Ising three-leg ladder, with J₁, J₂, J₃, J₄, J₅, J₆ and h

Each cell of an infinite three-leg ladder has spins a, b and c, each ±1. A prime marks a spin of the previous cell. The energy is the sum over cells of w = J₁(ab + bc) + J₂(aa′ + cc′) + J₃bb′ + J₄(ba′ + cb′) + J₅ac + J₆(ac′ + ca′) − h(a + b + c). Bound the least energy per cell, E₀, over all sequences, for (J₁, J₂, J₃, J₄, J₅, J₆, h) = (2, 3, 1, −2, 2, 2, 9), (1, 1, 1, 3, 1, 1, 6) and (−6, 5, 4, −1, 3, −4, 6).

A sequence is a walk v → v′ on 8 states, the last cell, and w(x) is the cost of appending x. For any function u, u(v′) − u(v) telescopes, so E₀ ≥ min [w + u(v′) − u(v)] over all steps. Any cycle's mean cost is an upper bound, and the best u reaches the minimum mean cycle.

For (2, 3, 1, −2, 2, 2, 9), no step is cheaper than appending +++ to −+−, so E₀ ≥ 4 − 6 + 1 + 2 − 4 − 27 = −30. Howard's policy iteration chooses one step p from each state, at first the cheapest. It keeps the best cycle, reroutes the states that miss it, and solves u(v) = w − (cycle mean) + u(v′) along p. The next round takes the steps of least w + u(v′). The table gives each round's p, after rerouting, and its u.

v | w(+++) | w(++−) | w(+−+) | w(+−−) | w(−++) | w(−+−) | w(−−+) | w(−−−) | p₁ | u₁ | p₂ | u₂ | p₃ | u₃
+++ | −14 | −10 | −2 | 10 | −14 | −2 | 6 | 26 | +++ | 0 | ++− | 0 | −++ | 0
++− | −24 | −8 | −12 | 12 | −16 | 8 | 4 | 36 | +++ | −10 | +++ | −7 | +++ | −13/2
+−+ | −12 | −16 | 4 | 8 | −12 | −8 | 12 | 24 | ++− | −12 | ++− | −6 | ++− | −5
+−− | −22 | −14 | −6 | 10 | −14 | 2 | 10 | 34 | +++ | −8 | ++− | −4 | +++ | −9/2
−++ | −20 | −8 | −16 | 4 | −8 | 12 | 4 | 32 | +++ | −6 | +−+ | −5 | +−+ | −7/2
−+− | −30 | −6 | −26 | 6 | −10 | 22 | 2 | 42 | +++ | −16 | +−+ | −15 | +−+ | −27/2
−−+ | −18 | −14 | −10 | 2 | −6 | 6 | 10 | 30 | +++ | −4 | ++− | −4 | ++− | −3
−−− | −28 | −12 | −20 | 4 | −8 | 16 | 8 | 40 | +++ | −14 | +−+ | −9 | +++ | −21/2

Gaps are relative to the full range of the energy per cell, from the minimum to the maximum mean cycle, 115/2.
Round 1: repeating (+++) gives E₀ ≤ −14. A worst step, −++ → +−+, gives E₀ ≥ −16 − 12 + 6 = −22, a gap of 14%.
Round 2: repeating (++− +++) gives E₀ ≤ −17. A worst step, +++ → −++, gives E₀ ≥ −14 − 5 = −19, a gap of 3.5%.
Round 3: repeating (−++ +−+ ++− +++) gives E₀ ≤ −35/2. Take u = u₃. Then no excess Δ = w + u(v′) − u(v) + 35/2 is negative:

v | u | Δ(+++) | Δ(++−) | Δ(+−+) | Δ(+−−) | Δ(−++) | Δ(−+−) | Δ(−−+) | Δ(−−−)
+++ | 0 | 7/2 | 1 | 21/2 | 23 | 0 | 2 | 41/2 | 33
++− | −13/2 | 0 | 19/2 | 7 | 63/2 | 9/2 | 37/2 | 25 | 99/2
+−+ | −5 | 21/2 | 0 | 43/2 | 26 | 7 | 1 | 63/2 | 36
+−− | −9/2 | 0 | 3/2 | 11 | 55/2 | 9/2 | 21/2 | 29 | 91/2
−++ | −7/2 | 1 | 13/2 | 0 | 41/2 | 19/2 | 39/2 | 22 | 85/2
−+− | −27/2 | 1 | 37/2 | 0 | 65/2 | 35/2 | 79/2 | 30 | 125/2
−−+ | −3 | 5/2 | 0 | 11/2 | 18 | 11 | 13 | 55/2 | 40
−−− | −21/2 | 0 | 19/2 | 3 | 55/2 | 33/2 | 61/2 | 33 | 115/2

Δ vanishes along ++− → +++ → −++ → +−+ → ++−, which repeats (+++ −++ +−+ ++−), so E₀ = (4J₄ − 3h)/2 = −35/2. No other cycle ties. A cheapest fault, …(+++ −++ +−+ ++−) +++ ++− (+++ −++ +−+ ++−)…, pays 1 on +++ → ++−. Now vary J₄ alone. As E₀ is concave, certificates at the crossings and limits (not shown) prove the whole table.

a ground state | E₀ | range
(+++ −++ +−+ ++−) | (4J₄ − 27)/2 | J₄ ≤ −3/2
(+++ ++−) | J₄ − 15 | −3/2 ≤ J₄ ≤ −1
(+++ −+−) | −16 | −1 ≤ J₄ ≤ 11/2
(+++ −−−) | −5 − 2J₄ | J₄ ≥ 11/2

For (1, 1, 1, 3, 1, 1, 6), no step is cheaper than appending +++ to −−−, so E₀ ≥ 2 − 2 − 1 − 6 + 1 − 2 − 18 = −26.

v | w(+++) | w(++−) | w(+−+) | w(+−−) | w(−++) | w(−+−) | w(−−+) | w(−−−) | p₁ | u₁ | p₂ | u₂ | p₃ | u₃
+++ | −4 | −6 | −4 | −2 | 0 | 2 | 4 | 10 | ++− | 0 | +−− | 0 | +−− | 10/3
++− | −8 | −6 | −8 | −2 | 0 | 6 | 4 | 14 | +++ | −1 | +−+ | −3 | +−+ | 0
+−+ | −12 | −2 | −8 | 6 | −8 | 6 | 0 | 18 | +++ | −5 | −++ | −4 | −++ | −4/3
+−− | −16 | −2 | −12 | 6 | −8 | 10 | 0 | 22 | +++ | −9 | +−+ | −7 | +−+ | −4
−++ | −14 | −12 | −2 | 4 | −6 | 0 | 10 | 20 | +++ | −7 | +++ | −5 | ++− | −8/3
−+− | −18 | −12 | −6 | 4 | −6 | 4 | 10 | 24 | +++ | −11 | +++ | −9 | +++ | −16/3
−−+ | −22 | −8 | −6 | 12 | −14 | 4 | 6 | 28 | +++ | −15 | +++ | −13 | +++ | −28/3
−−− | −26 | −8 | −10 | 12 | −14 | 8 | 6 | 32 | +++ | −19 | +++ | −17 | +++ | −40/3

Gaps are relative to the full range, 124/3.
Round 1: repeating (++− +++) gives E₀ ≤ −7. The worst step, ++− → +−+, gives E₀ ≥ −8 − 5 + 1 = −12, a gap of 12%.
Round 2: repeating (+−− +−+ −++ +++) gives E₀ ≤ −9. The worst step, −++ → ++−, gives E₀ ≥ −12 − 3 + 5 = −10, a gap of 2.4%.
Round 3: repeating (+−+ −++ ++−) gives E₀ ≤ −28/3. Take u = u₃. Then no excess Δ = w + u(v′) − u(v) + 28/3 is negative:

v | u | Δ(+++) | Δ(++−) | Δ(+−+) | Δ(+−−) | Δ(−++) | Δ(−+−) | Δ(−−+) | Δ(−−−)
+++ | 10/3 | 16/3 | 0 | 2/3 | 0 | 10/3 | 8/3 | 2/3 | 8/3
++− | 0 | 14/3 | 10/3 | 0 | 10/3 | 20/3 | 10 | 4 | 10
+−+ | −4/3 | 2 | 26/3 | 4/3 | 38/3 | 0 | 34/3 | 4/3 | 46/3
+−− | −4 | 2/3 | 34/3 | 0 | 46/3 | 8/3 | 18 | 4 | 22
−++ | −8/3 | 4/3 | 0 | 26/3 | 12 | 10/3 | 20/3 | 38/3 | 56/3
−+− | −16/3 | 0 | 8/3 | 22/3 | 44/3 | 6 | 40/3 | 46/3 | 76/3
−−+ | −28/3 | 0 | 32/3 | 34/3 | 80/3 | 2 | 52/3 | 46/3 | 100/3
−−− | −40/3 | 0 | 44/3 | 34/3 | 92/3 | 6 | 76/3 | 58/3 | 124/3

Δ vanishes along −++ → ++− → +−+ → −++, which repeats (++− +−+ −++), so E₀ = (2J₆ − 2J₁ − 2J₂ − J₃ − 2J₄ − J₅ − 3h)/3 = −28/3. No other cycle ties. A cheapest fault, …(++− +−+ −++) +++ ++− +−+ −++ (++− +−+ −++)…, pays 4/3 on −++ → +++. Now vary J₄ alone.

a ground state | E₀ | range
(+++) | 2J₄ − 10 | J₄ ≤ 0
(+++ ++−) | J₄ − 10 | 0 ≤ J₄ ≤ 1
(+++ ++− +−+ −++) | −9 | 1 ≤ J₄ ≤ 5/2
(++− +−+ −++) | (−22 − 2J₄)/3 | 5/2 ≤ J₄ ≤ 13/4
(+++ +−− +−+ −−+) | −3 − 2J₄ | J₄ ≥ 13/4

For (−6, 5, 4, −1, 3, −4, 6), no step is cheaper than appending +++ to +−−, so E₀ ≥ −12 − 4 + 3 − 18 = −31.

v | w(+++) | w(++−) | w(+−+) | w(+−−) | w(−++) | w(−+−) | w(−−+) | w(−−−) | p₁ | u₁ | p₂ | u₂
+++ | −23 | −5 | 7 | 1 | −7 | 23 | −1 | 5 | +++ | 0 | −−+ | 18
++− | −25 | 13 | 5 | 19 | −25 | 25 | −19 | 7 | +++ | −2 | −−+ | 0
+−+ | −29 | −15 | 17 | 7 | −13 | 13 | 9 | 11 | +++ | −6 | ++− | 10
+−− | −31 | 3 | 15 | 25 | −31 | 15 | −9 | 13 | +++ | −8 | −++ | −2
−++ | −23 | −21 | 3 | −19 | 13 | 27 | 15 | 5 | +++ | 0 | ++− | 4
−+− | −25 | −3 | 1 | −1 | −5 | 29 | −3 | 7 | +++ | −2 | −−+ | 16
−−+ | −29 | −31 | 13 | −13 | 7 | 17 | 25 | 11 | ++− | −10 | ++− | −6
−−− | −31 | −13 | 11 | 5 | −11 | 19 | 7 | 13 | +++ | −8 | ++− | 12

Gaps are relative to the full range, 54.
Round 1: repeating (+++) gives E₀ ≤ −23. A worst step, ++− → −−+, gives E₀ ≥ −19 − 10 + 2 = −27, a gap of 7.4%.
Round 2: repeating (−−+ ++−) gives E₀ ≤ −25. Take u = u₂. Then no excess Δ = w + u(v′) − u(v) + 25 is negative:

v | u | Δ(+++) | Δ(++−) | Δ(+−+) | Δ(+−−) | Δ(−++) | Δ(−+−) | Δ(−−+) | Δ(−−−)
+++ | 18 | 2 | 2 | 24 | 6 | 4 | 46 | 0 | 24
++− | 0 | 18 | 38 | 40 | 42 | 4 | 66 | 0 | 44
+−+ | 10 | 4 | 0 | 42 | 20 | 6 | 44 | 18 | 38
+−− | −2 | 14 | 30 | 52 | 50 | 0 | 58 | 12 | 52
−++ | 4 | 16 | 0 | 34 | 0 | 38 | 64 | 30 | 38
−+− | 16 | 2 | 6 | 20 | 6 | 8 | 54 | 0 | 28
−−+ | −6 | 20 | 0 | 54 | 16 | 42 | 64 | 50 | 54
−−− | 12 | 0 | 0 | 34 | 16 | 6 | 48 | 14 | 38

Δ vanishes along −−+ → ++− → −−+, which repeats (++− −−+), so E₀ = 2J₆ − 2J₂ − J₃ − J₅ = −25. The only other such cycle, (+−− −++), shares no state with it, so there is no residual entropy. Now vary J₄ alone.

a ground state | E₀ | range
(+++) | 2J₄ − 21 | J₄ ≤ −2
(++− −−+) | −25 | −2 ≤ J₄ ≤ 10/3
(+++ +−− −++ ++− −−+) | (−105 − 6J₄)/5 | 10/3 ≤ J₄ ≤ 15/2
(+++ −−−) | −15 − 2J₄ | J₄ ≥ 15/2